A Landau-level droplet of four spin-polarized fermions at L = 10 with V₁, V₃ and V₅ repulsion: bounds from smaller clusters

Four spin-polarized fermions in the plane are restricted to one Landau level, with orbitals of angular momentum 0, 1, 2, … and total angular momentum L = 10, which leaves 5 states. A pair of relative angular momentum m (odd) has the energy V_m = 1 at m = 1, 0.5 at m = 3, 0.25 at m = 5 and 0 beyond. Bound the least interaction energy E.

Bounds are rounded outwards (lower ones down, upper ones up), the certificate's constant down, and the first term of each S(x) up. Gaps come from the printed numbers.

The energy is Σ V_m n_m, where n_m ≥ 0 is the mean number of pairs with that m, so conditions on the n_m bound it from below. The m of the 6 pairs sum to 4/2 times the part of L that isn't in the centre of mass, so Σ m n_m ≤ 4·10/2 = 20, a mean m ≤ 10/3. The optimum, on the convex hull of V_m, is n₃ = 5.5 and n₇ = 0.5, with V₃ = 0.5 and V₇ = 0, so E ≥ 5.5·0.5 + 0.5·0 → 2.75.

The guiding-centre structure factor at wave number √x is a mean square. Averaged over directions, that says S(x) = 2 exp(x/2) + Σ n_m L_m(x) ≥ 0, with Laguerre's L_m. With the first term rounded up, that optimum has S(1) ≈ 3.3 + 5.5·(−0.667) + 0.5·(−0.040) ≈ −0.4. Imposing it at 19 points up to x = 5 gives 2.84, at n₁ ≈ 0.395, n₃ ≈ 4.91 and n₇ ≈ 0.697 (rounded afterwards). The rounded certificate is V_m ≥ 1.165 − 0.165 m + 0.255 L_m(1) for m = 1, 3, …, 9, so E ≥ 6·1.165 − 0.165·20 − 0.255·3.3 ≥ 2.84.

Clusters give another bound. Let e_k(M) be the least energy of k particles with angular momentum M. Any k of the four have the same energy per pair as the whole, and a mean internal M ≤ 10(k − 1)/3, so the lower convex hull of e_k over all M ≤ 10 bounds that energy. Only M near the mean are listed, but the hull also takes in the others, bounded by diagonalization or by the hull for k − 1.
k = 3, mean M ≤ 20/3: for M = 3 to 10, e₃ ≥ 2.625, 2.625, 2.1093, 1.6406, 1.6289, 1.3359, 0.9606, 0.9606. The one internal state at M = 6 has (9 V₁ + 30 V₃ + 9 V₅)/16. The hull rests on M = 6 and 9, so E ≥ (6/3)·[(7/9)·1.6406 + (2/9)·0.9606] ≥ 2.97.

From above, the best single configuration, in the orbitals 1, 2, 3, 4, has n₁, n₃, …, n₉ ≈ 1.83, 2.14, 1.48, 0.55, 0 and, from all its unrounded n_m, E ≤ 3.27. Diagonalization gives 1.55, 2.50, 1.37, 0.56, 0.02 and E ≤ 3.15.
bound | largest matrix | E ≥ | gap/3.15 | time
pairs | 1 | 2.75 | 13% | –
pairs and S(x) | 1 | 2.84 | 9.8% | <1 ms
k = 3 | 8 | 2.97 | 5.7% | 9 ms

For L = 7 to 12, the best of these methods, rerun at each L, put E in [4.15, 4.66], [3.71, 4.07], [3.28, 3.61], [2.97, 3.15], [2.67, 3.15], [2.37, 2.72]. So it falls strictly on reaching L = 8, 9 and 10, where the lowest state can't be a centre-of-mass excitation.